Is Seidl's plan optimal for four particles with a Lorentzian repulsion?

On a continuous line, the unit cells from x = 0 to 10 have constant densities ρ = A 0.3, B 0.4, C 0.4, D 0.2, E 0.3, F 0.5, G 0.2, H 0.5, J 0.5, K 0.7. Pairs at distance d repel with w = 9/(d² + 9). V is the least mean repulsion of any plan, a joint distribution of the 4 positions with density ρ.

Bounds on V are rounded outwards (lower ones down, upper ones up), and percentages come from the printed numbers. Numbers after “at least” are rounded down, and those after “within” up, as is the constant κ.

With ∫xρ = 22.5 and ∫x²ρ ≈ 163.33, the mean d² of a pair is at most (2/3)(163.33 − 506.25/4) ≈ 24.5, which would need a fixed centre of mass. As w is falling and convex in d², V ≥ 1.611.

The running totals of ρ are 0.3, 0.7, 1.1, 1.3, 1.6, 2.1, 2.3, 2.8, 3.3, 4. Seidl's plan puts particles where they reach t, t + 1, t + 2 and t + 3, for t uniform in (0, 1), moving linearly through
t | positions | repulsion, at the unrounded positions
0 | 0, 2.75, 5.8, 8.4 | 2.150
0.1 | 0.33, 3, 6, 8.6 | 2.188
0.3 | 1, 4, 7, 9 | 2.280
0.6 | 1.75, 5, 7.6, 9.43 | 2.415
0.7 | 2, 5.2, 7.8, 9.57 | 2.447
0.8 | 2.25, 5.4, 8, 9.71 | 2.480
1 | 2.75, 5.8, 8.4, 10 | 2.545
Integrating over t gives V ≤ 2.358826. The plan would be optimal if w were convex in d, but w is concave below d ≈ 1.73. The tangent at d = 3 stays under w down to 0, and using it on that stretch makes w convex and gives V ≥ 2.328250. The two differ because neighbours come within 1.60.

A plan on cell centres becomes a continuous one, with the same distances, when all particles slide together across their cells. This one gives V ≤ 2.401:
probability | cells | d | repulsion, rounded
0.1 | ACFJ | 2, 5, 8, 3, 6, 3 | 0.692 + 0.265 + 0.123 + 0.500 + 0.200 + 0.500 = 2.280
0.2 | ADGJ | 3, 6, 8, 3, 5, 2 | 0.500 + 0.200 + 0.123 + 0.500 + 0.265 + 0.692 = 2.280
0.3 | BEHK | 3, 6, 8, 3, 5, 2 | 0.500 + 0.200 + 0.123 + 0.500 + 0.265 + 0.692 = 2.280
0.1 | BFHK | 4, 6, 8, 2, 4, 2 | 0.360 + 0.200 + 0.123 + 0.692 + 0.360 + 0.692 = 2.427
0.1 | CFHK | 3, 5, 7, 2, 4, 2 | 0.500 + 0.265 + 0.155 + 0.692 + 0.360 + 0.692 = 2.664
0.2 | CFJK | 3, 6, 7, 3, 4, 1 | 0.500 + 0.200 + 0.155 + 0.500 + 0.360 + 0.900 = 2.615

For a lower bound, take any plan and round each coordinate up or down at random, independently and without bias, to a mesh of spacing h. That adds a variance of h²/6 on average, so if w″ ≤ κ the repulsion rises by at most κh²/6 for each pair, or κh² in all. Here w″ peaks at d² = 9, and κ = 0.0556 suffices. Whatever the plan, each cell's weight goes equally to its ends, giving node occupations m. So for any potential u on the nodes, the rounded plan costs at least the mesh bound, Σmu + min(repulsion − Σu), minimized over all their configurations. For h = 1, with an optimal u rounded:
x = 0, 1, 2, 3, 4, 5, 6, 7, 8, 9, 10: m = 0.15, 0.35, 0.4, 0.3, 0.25, 0.4, 0.35, 0.35, 0.5, 0.6, 0.35; u = 0, 0.28, 0.517, 0.753, 0.817, 0.964, 1.112, 1.049, 0.999, 0.719, 0.384
Rounded down, Σmu is 2.9422 and the minimum is −0.5849, with particles at 2, 6, 6 and 9.

Finer meshes, with upper bounds from sliding plans across cells of side h (the best of which stands for V in gap/V), give
h | nodes | mesh bound | κh², rounded up | V ≥ | V ≤ | gap/V | time
1 | 11 | 2.357 | 0.056 | 2.301 | 2.401 | 4.2% | 0.01 s
1/2 | 21 | 2.3553 | 0.0139 | 2.3414 | 2.3700 | 1.2% | 0.02 s
1/4 | 41 | 2.3584 | 0.0035 | 2.3549 | 2.3601 | 0.22% | 0.1 s
1/8 | 81 | 2.35811 | 0.00087 | 2.35724 | 2.35875 | 0.064% | 1 s
1/16 | 161 | 2.358200 | 0.000218 | 2.357982 | 2.358280 | 0.013% | 15 s

In the finest mesh plan, particles can coincide, and the centre of mass has variance 0.50, against 0.52 in Seidl's. A particle's mean distance to its nearest neighbour, by its cell, is (uncertified)
cell | A | B | C | D | E | F | G | H | J | K
Seidl's plan | 2.79 | 3.15 | 3.02 | 2.83 | 2.80 | 2.60 | 2.30 | 1.86 | 2.10 | 1.80
mesh plan | 2.79 | 3.15 | 3.02 | 2.83 | 2.84 | 2.58 | 2.38 | 1.92 | 1.86 | 1.89

The best of these bounds are 2.357982 ≤ V ≤ 2.358280, so Seidl's plan is too high by at least 0.023%. Changing the range in w = s/(d² + s), and taking the better of the mesh h = 1/8 and the bounds from Seidl's plan:
s | V ≥ | V ≤ | Seidl's plan | which is
1 | 0.5137 | 0.5138 | 0.5138 | optimal, as the tangent at d = 1 leaves w unchanged at all its distances
4 | 1.4761 | 1.4779 | 1.4779 | within 0.13%, but not proved optimal
25 | 3.5730 | 3.5739 | 3.6012 | too high by at least 0.76%
81 | 4.7778 | 4.7783 | 4.8212 | too high by at least 0.89%